56 particles with the Coulomb repulsion 1/r in a periodic 2D cell

56 identical classical particles lie in a periodic cell of area 56, which is a 60° rhombus. They and their images interact by v(r) = 1/r, in a uniform neutralizing background. Enclose e₀, the least value of the energy per particle e.

Bounds, including those on the frustration, are rounded outwards (lower ones down, upper ones up) after allowing for numerical error, which can move even a round value. Gaps come from the printed bounds.

The edges are 8.041, 8.041, and the wave exp(2πik·x) with indices (n₁ n₂) has k² = q/48.497, where q = n₁² + n₂² − n₁n₂. Take Ewald's split v = s + w with s = erfc(√π r)/r, and let a hat denote the Fourier transform. Then e = b + ½ Σ s(r) + ½ Σ m ŵ(k). The first sum is over a particle's partners and images, averaged over particles, and the second over k ≠ 0, with m = |Σ exp(2πik·x)|²/3136. The constant is b = [−ŝ(0) − w(0)]/2 = −2. Both sums are nonnegative, so e₀ ≥ −2.0001.

A Bravais lattice fits if its reciprocal basis has integer indices with determinant ±56. The best found are:
basis | q | first three r (partners) | ½ Σ s | ½ Σ m ŵ | e, at most
(7 0) (1 8) | 49, 57 | 1.005 (2), 1.084 (2), 1.149 (2) | 0.021232 | 0.021232 | −1.95753
(4 −4) (5 9) | 48, 61 | 0.995 (2), 1.122 (4), 1.799 (4) | 0.021515 | 0.021515 | −1.95697
(7 7) (6 −2) | 49, 52 | 1.005 (2), 1.035 (2), 1.227 (2) | 0.0225502 | 0.0225502 | −1.95489
(8 4) (2 8) | 48, 52 | 0.995 (2), 1.035 (2), 1.252 (2) | 0.023224 | 0.023224 | −1.95355
None of 304 numerical descents beats the first.

Following Delsarte and Yudin, move a function g(x) = Σ g_k cos(2πk·x)/56 from the first sum to the second. Both stay nonnegative if g lies below s summed over images and g_k ≥ −ŵ(k), and the bound rises by [g₀ − g(0)]/2. Linear programs find g, and Taylor bounds on boxes prove the inequality. Gaps are relative to the 0.0425 between b and the upper bound. Unused waves have g_k = 0, so their ½ Σ m ŵ is dropped, which is listed for the best trial on the same scale. The relaxed (dual) optimum can give an unused wave an impossible m ≤ −0.002, and the first with k² < 5.5 is named.
q up to | waves | lower bound | gap | dropped | violated | seconds
16 | 60 | −1.9961 | 91% | 50% | m(5 3) = −0.22 | 0.1
31 | 120 | −1.9839 | 62% | 50% | m(6 6) = −0.26 | 0.2
52 | 198 | −1.9808 | 55% | 22% | m(9 7) = −0.0030 | 0.2
108 | 384 | −1.96073 | 7.5% | under 0.1% | m(12 7) = −0.15 | 0.4
163 | 594 | −1.96032 | 6.6% | under 0.1% | m(14 13) = −0.023 | 0.9
244 | 888 | −1.96030 | 6.5% | under 0.1% | m(18 11) = −0.018 | 0.96
So −1.96030 ≤ e₀ ≤ −1.95753.

Some waves of the best certificate, with m averaged over those related by symmetry (uncertified; 0 means zero within the solvers' tolerance):
indices | number | q | k | ŵ | ŵ + g_k | m, relaxed | m, trial
(1 1) | 6 | 1 | 0.144 | 5.01 | 5.02 | 0 | 0
(2 1) | 6 | 3 | 0.249 | 2.14 | 2.15 | 0 | 0
(2 2) | 6 | 4 | 0.287 | 1.64 | 1.65 | 0 | 0
(6 5) | 12 | 31 | 0.800 | 0.0564 | 0.0310 | 0 | 0
(6 6) | 6 | 36 | 0.862 | 0.0357 | 0.0135 | 0 | 0
(7 4) | 12 | 37 | 0.873 | 0.0327 | 0.0122 | 0 | 0
(7 5) | 12 | 39 | 0.897 | 0.0274 | 0.00833 | 0 | 0
(7 6) | 12 | 43 | 0.942 | 0.0194 | 0.0032 | 0 | 0
(8 4) | 6 | 48 | 0.995 | 0.0127 | 0.00052 | 0 | 0
(7 7) | 6 | 49 | 1.005 | 0.0117 | 0.00012 | 0 | 0.33
(8 5) | 12 | 49 | 1.005 | 0.0117 | 0.00041 | 0 | 0
(8 6) | 12 | 52 | 1.035 | 0.00912 | 0 | 0.096 | 0
(8 7) | 12 | 57 | 1.084 | 0.00607 | 0 | 0.39 | 0.17
(9 5) | 12 | 61 | 1.122 | 0.00440 | 0 | 0.014 | 0
(9 6) | 12 | 63 | 1.140 | 0.00375 | 0.00037 | 0 | 0
(8 8) | 6 | 64 | 1.149 | 0.00347 | 0.00085 | 0 | 0.33
(9 7) | 12 | 67 | 1.175 | 0.00274 | 0.00094 | 0 | 0
(9 8) | 12 | 73 | 1.227 | 0.00171 | 0.0019 | 0 | 0
(10 5) | 6 | 75 | 1.244 | 0.00147 | 0.0012 | 0 | 0
(10 6) | 12 | 76 | 1.252 | 0.00136 | 0.0014 | 0 | 0
Over all waves, and from unrounded values, the trial's ½ Σ (ŵ + g_k) m is 37% of the gap, with 31% from (8 8), and its pairs' s − g is the rest.

The infinite triangular crystal has e = −1.960516. This cell provably frustrates it, by between 0.00021 and 0.0030 per particle.